Bounds without integrals for a well between two plateaus

(a) A particle on the line has H = −d²/dx² + V with V = −(1/2) tanh³x + 20 tanh²x (ħ²/2m = 1). E₀ is its lowest energy. Enclose E₀ between the extremes of local energies.
(b) As in (a), with V = −4 tanh³x + 20 tanh²x.

Bounds are rounded outwards (lower ones down, upper ones up). Gaps and percentages come from the rounded numbers as printed.

(a) Put t = tanh x ∈ (−1, 1), so that t′ = 1 − t² and V = 20t² − t³/2, which tends to 41/2 on the left and 39/2 on the right.

The positive function φ = exp(−∫W dx) has the local energy U = Hφ/φ = V + W′ − W². Barta's inequality gives E₀ ≥ inf U. If φ has finite energy, its energy is an average of U, so E₀ ≤ sup U too.

With W = bt³ + at, U = −b²t⁶ − (2ab + 3b)t⁴ − t³/2 + (−a² − a + 3b + 20)t² + a, and inf U is largest near a = 3.97 and b = −0.0437. For W = 119t/30 − 13t³/300,
  W′ = 13t⁴/100 − 1229t²/300 + 119/30 and W² = 169t⁶/90000 − 1547t⁴/4500 + 14161t²/900
  U = −169t⁶/90000 + 533t⁴/1125 − t³/2 + 38t²/225 + 119/30
  U − 119/30 = (225/608)t²(t − 152/225)² + (169/90000)t⁴(t + 1)(1 − t) + 38697t⁴/380000 ≥ 0
so E₀ ≥ 119/30 > 3.966.

The same form can make sup U small instead. For W = t³/25 + 121t/30,
  W′ = −3t⁴/25 − 587t²/150 + 121/30 and W² = t⁶/625 + 121t⁴/375 + 14641t²/900
  U = −t⁶/625 − 166t⁴/375 − t³/2 − 163t²/900 + 121/30
  121/30 − U = t⁶/625 + 166t⁴/375 + t³/2 + 163t²/900 = (225/652)t²(t + 163/225)² + t⁶/625 + 23857t⁴/244500 ≥ 0
so E₀ ≤ 121/30 < 4.034. Here W runs from −611/150 to 611/150, so φ decays at both ends.

So 3.966 ≤ E₀ ≤ 4.034, a gap of 1.7% of the zero-point energy. Numerically (uncertified) E₀ ≈ 3.9996. On the same scale the lower bound misses it by 0.84%, and the upper by 0.86%.

(b) Put t = tanh x ∈ (−1, 1), so that t′ = 1 − t² and V = 20t² − 4t³, which tends to 24 on the left and 16 on the right.

With W = bt³ + at, U = −b²t⁶ − (2ab + 3b)t⁴ − 4t³ + (−a² − a + 3b + 20)t² + a, and inf U is largest near a = 3.75 and b = −0.360. For W = 15t/4 − t³/2,
  W′ = 3t⁴/2 − 21t²/4 + 15/4 and W² = t⁶/4 − 15t⁴/4 + 225t²/16
  U = −t⁶/4 + 21t⁴/4 − 4t³ + 11t²/16 + 15/4
  U − 37/10 = −t⁶/4 + 21t⁴/4 − 4t³ + 11t²/16 + 1/20 = (t − 1/2)²[(4779/2480)(t + 155/531)² + t²(1 − t)(t/4 + 1/2) + 817t²/310] + (1445/3776)(t − 13/85)² ≥ 0
so E₀ ≥ 37/10 = 3.7.

The same form can make sup U small instead. For W = t³/4 + 17t/4,
  W′ = −3t⁴/4 − 7t²/2 + 17/4 and W² = t⁶/16 + 17t⁴/8 + 289t²/16
  U = −t⁶/16 − 23t⁴/8 − 4t³ − 25t²/16 + 17/4
  17/4 − U = t⁶/16 + 23t⁴/8 + 4t³ + 25t²/16 = (64/25)t²(t + 25/32)² + t⁶/16 + 63t⁴/200 ≥ 0
so E₀ ≤ 17/4 = 4.25. Here W runs from −9/2 to 9/2, so φ decays at both ends.

So 3.70 ≤ E₀ ≤ 4.25, a gap of 14% of the zero-point energy. Numerically (uncertified) E₀ ≈ 3.976. On the same scale the lower bound misses it by 6.9%, and the upper by 6.9%.